Local energies of the spin-(1, ½) XY chain

Each cell n ∈ ℤ has spins aₙ and bₙ of lengths 1 and ½ (ħ = 1), and

H = Σₙ [aˣₙbˣₙ + bˣₙaˣₙ₊₁ + 0.5 (aʸₙbʸₙ + bʸₙaʸₙ₊₁)].

Bound the ground-state energy per cell, e, by Barta's inequality with Jastrow functions.

Bounds are rounded outwards (lower ones down, upper ones and ⟨H⟩ up), but a fraction's decimal after ≈ is rounded to the nearest. Gaps come from the printed bounds.

Turning every aₙ by π about z leaves no positive off-diagonal element. The ground state is then nonnegative, so for any ψ > 0, e is an average of the local energy Hψ/ψ per cell over configurations, and at least its minimum. For spins of length s and z component m, put ψ = φ Π √binomial(2s, s + m). A step from m to m ± 1 then contributes s ∓ m in place of a square root. A pattern lists the sites in the order a₁, b₁, a₂, … and repeats. In patterns, +, 0 and − are m = 1, 0 and −1.

For φ = 1 the local energy is −0.5 on +↑, −1.5 on +↓, −1 on 0↑, −0.75 on +↑0↑ and −1.25 on +↓0↓, and a search of all patterns finds nothing lower than −1.5.

For φ = Πₙ u^((aᶻₙ)²), lowering aᶻₙ and lowering bᶻₙ multiplies φ by u^(−2aᶻₙ + 1); lowering aᶻₙ and raising bᶻₙ, by u^(−2aᶻₙ + 1); lowering bᶻₙ and lowering aᶻₙ₊₁, by u^(−2aᶻₙ₊₁ + 1); lowering bᶻₙ and raising aᶻₙ₊₁, by u^(2aᶻₙ₊₁ + 1) (with the values before the move).

pattern | local energy | at u = 11/9
+↑ | −0.5u⁻¹ | −0.4091
+↓ | −1.5u⁻¹ | −1.2273
0↑ | −u | −1.2222
+↑+↓ | −u⁻¹ | −0.8182
+↓0↓ | −0.75u⁻¹ − 0.5u | −1.2247

Each piece of the local energy depends on at most two consecutive spins, so a configuration is a path through overlapping words, and the lowest is a cycle. The table shows a few, including the lowest from a search of them all, the pattern +↓, so e ≥ −27/22 ≈ −1.2273.

For φ = Πₙ u^(2 (aᶻₙbᶻₙ + bᶻₙaᶻₙ₊₁)), lowering aᶻₙ and lowering bᶻₙ multiplies φ by u^(−2bᶻₙ₋₁ − 2aᶻₙ − 2aᶻₙ₊₁ + 1); lowering aᶻₙ and raising bᶻₙ, by u^(−2bᶻₙ₋₁ + 2aᶻₙ + 2aᶻₙ₊₁ − 1); lowering bᶻₙ and lowering aᶻₙ₊₁, by u^(−2aᶻₙ − 2aᶻₙ₊₁ − 2bᶻₙ₊₁ + 1); lowering bᶻₙ and raising aᶻₙ₊₁, by u^(−2aᶻₙ − 2aᶻₙ₊₁ + 2bᶻₙ₊₁ − 1).

pattern | local energy | at u = 11/12
+↑ | −0.5u⁻⁴ | −0.7081
+↓ | −1.5u⁴ | −1.0591
0↑ | −1 | −1.0000
+↑+↓ | −0.25u⁻² − 0.75u² | −0.9277
+↑0↓ | −0.75 − 0.1875u⁻⁴ − 0.0625u⁴ | −1.0597
+↑−↓ | −0.75u⁻² − 0.25u² | −1.10263
+↓0↑−↑0↓ | −0.375 − 0.75u² − 0.125u⁴ | −1.0935

With words of four spins, the search finds no cycle below the pattern +↑−↓, so e ≥ −1.1027.

A matrix-product state of bond dimension 16 gives e ≤ −1.03248. Each row below optimizes one factor for every product of z components of its type and of even degree. Distances count places in the order above. The factors printed above were simplified, so a row of the same type can do better. A gap is the distance to −1.03248 as a fraction of |e| ≈ 1.03248.

products | factors | e ≥ | gap | some lowest patterns | ⟨H⟩ in ψ | time
one site | 1 | −1.225 | 19% | 0↓, −↑ | −0.979 | 0.02 s
pairs, distance ≤ 1 | 3 | −1.099 | 6.4% | +↑−↓, +↓−↑, 0↑0↓ | −1.0272 | 0.02 s
pairs, distance ≤ 2 | 5 | −1.058 | 2.5% | +↑−↓, +↓0↓, +↓−↑ | −1.03158 | 0.05 s
pairs, distance ≤ 3 | 7 | −1.049 | 1.6% | 0↑0↓, +↑0↓−↓0↑, +↓0↑−↑0↓ | −1.03198 | 0.04 s
pairs, distance ≤ 4 | 9 | −1.048 | 1.5% | +↑, +↑−↑−↑, +↓0↑0↓ | −1.03203 | 0.2 s
degree ≤ 4, distance ≤ 2 | 9 | −1.053 | 2.0% | +↑−↓, +↓0↓, +↓−↑ | −1.03205 | 0.05 s
degree ≤ 4, distance ≤ 3 | 19 | −1.0413 | 0.85% | +↑, +↑−↓−↑, +↑0↓−↓0↑ | −1.03243 | 0.2 s

So local energies and that state give −1.0413 ≤ e ≤ −1.03248. The lower bound comes from the optimized factors of the row “degree ≤ 4, distance ≤ 3”, by a separate certificate that is not printed. For comparison, locally translation-invariant density matrices on six spins give e ≥ −1.03260 (0.4 s), a gap of 0.00012, which is 74 times narrower than the 0.00882 of local energies. Altogether, with those density matrices, −1.03260 ≤ e ≤ −1.03248.